He⁺ in a hard sphere with a field gradient and a magnetic field

In atomic units and without spin, H = ½(p + A)² − 2/r + 9(2z² − x² − y²), with A = 4(−y, x, 0), in the continuum ball r < 1, with ψ = 0 at its wall. Enclose E, the lowest level with L_z = −2 and odd parity in z. Levels are counted within that sector.

Bounds are rounded outwards (lower ones and floors down, upper ones up). Gaps come from the printed numbers.

Split off U = 9(2z² − x² − y²) + 8(x² + y²), which is at least −9 in the ball. The rest, including 4L_z, separates, and local energies bound its first levels:
level | orbital | at least | with U = −9
1 | 4f | 13.36 | 4.36
2 | 6h | 32.98 | 23.98
3 | 5f | 42.52 | 33.52
4 | 8k | 57.30 | 48.30

Try f = r³(1 − r)Y(3, −2), where Y(ℓ, m) are normalized spherical harmonics with Condon–Shortley signs.
  (2z² − x² − y²)Y(3, −2) = r²[(2√11/11)Y(5, −2)], and ⟨r²⟩ = 15/26.
  (x² + y²)Y(3, −2) = r²[(2/3)Y(3, −2) − (2√11/33)Y(5, −2)], and ⟨r²⟩ = 15/26.
With ⟨½p²⟩ = 55/2 and ⟨1/r⟩ = 11/8, E ≤ 27.5 − 2.75 − 8 + 40/13 ≤ 19.83, and the variance is 415.1. Temple's bound E ≥ ⟨H⟩ − variance/(ρ − ⟨H⟩) needs a floor ρ under level 2 but above ⟨H⟩, and 23.98 is one.

To raise it, replace U by sU − 9(1 − s), so that every level rises with s. A floor ρ for one level then stays valid at larger s. There, each negative root of (H − ρ)v = μ(H − ρ)²v in a basis gives a floor ρ + 1/μ for one of the levels below (Lehmann). With 56 polynomials, and each s chosen beforehand from their Ritz values:
s | floor used | new floors, from level 1 | seconds, given the matrices
1 | 48.30 for level 4 | 15.72, 36.78, 44.71 | 0.003
With ρ = 36.78 as the floor for level 2, the single function f gives E ≥ 19.827 − 415.1/16.95 ≥ −5. Four orthogonal functions, each normalized, do better:
function | row of H | row of H² | coefficient
r³(1 − r)Y(3, −2) | 19.827, 12.885, 2.300, 0 | 808.231, 2007.161, 172.355, 100.693 | 50
r³(1 − r)(r − 3/4)Y(3, −2) | 12.885, 58.583, 1.197, 1.813 | 2007.161, 7667.207, 216.942, 402.095 | −13
r⁵(1 − r)Y(5, −2) | 2.300, 1.197, 46.873, 26.161 | 172.355, 216.942, 3996.329, 8151.793 | −4
r⁵(1 − r)(r − 13/16)Y(5, −2) | 0, 1.813, 26.161, 108.672 | 100.693, 402.095, 8151.793, 27630.551 | 1
That mixture has ⟨H⟩ ≈ 42524.229/2686 ≈ 15.832, ⟨H²⟩ ≈ 686618.452/2686 ≈ 255.629 and variance 4.98, so 15.59 ≤ E ≤ 15.84.

Lehmann's lower bound is Temple's for the best mixture. Here it and Ritz's upper bound use polynomials in r, x, y and z that vanish at the wall, and Δ ≈ 21.1 is the distance to level 2.
degree | functions | Lehmann from 23.98 | Lehmann from 36.78 | Ritz | gap/Δ | seconds, given the matrices
4 | 1 | −81 | −5 | 20 | 1.2 | 0.003
5 | 2 | 14.9 | 15.58 | 15.94 | 0.017 | 0.003
6 | 4 | 15.34 | 15.68 | 15.81 | 0.0062 | 0.003
7 | 6 | 15.688 | 15.7234 | 15.7311 | 3.6e-4 | 0.003
8 | 9 | 15.7227 | 15.72793 | 15.72869 | 3.6e-5 | 0.003
10 | 16 | 15.728183 | 15.7281990 | 15.7282038 | 2.3e-7 | 0.003

The best function has ⟨2z² − x² − y²⟩ ≈ −0.0526 (f has 0) and ⟨x² + y²⟩ ≈ 0.332 (f has 0.385), and its largest weights are 0.99196 on Y(3, −2), 0.00801 on Y(5, −2) and 2.3e-5 on Y(7, −2) (uncertified).

Scaling the applied fields:
factor | steps in s | level 2's floor before | after | lower | upper
0.1 | 0 | 39.28 | 39.28 | 20.5903 | 20.5904
0.3 | 1 | 35.88 | 39.24 | 19.1703 | 19.1704
0.7 | 1 | 29.08 | 37.55 | 16.9047 | 16.9048
1 | 1 | 23.98 | 36.78 | 15.7281 | 15.7283
1.3 | 2 | 18.88 | 36.44 | 15.0025 | 15.0027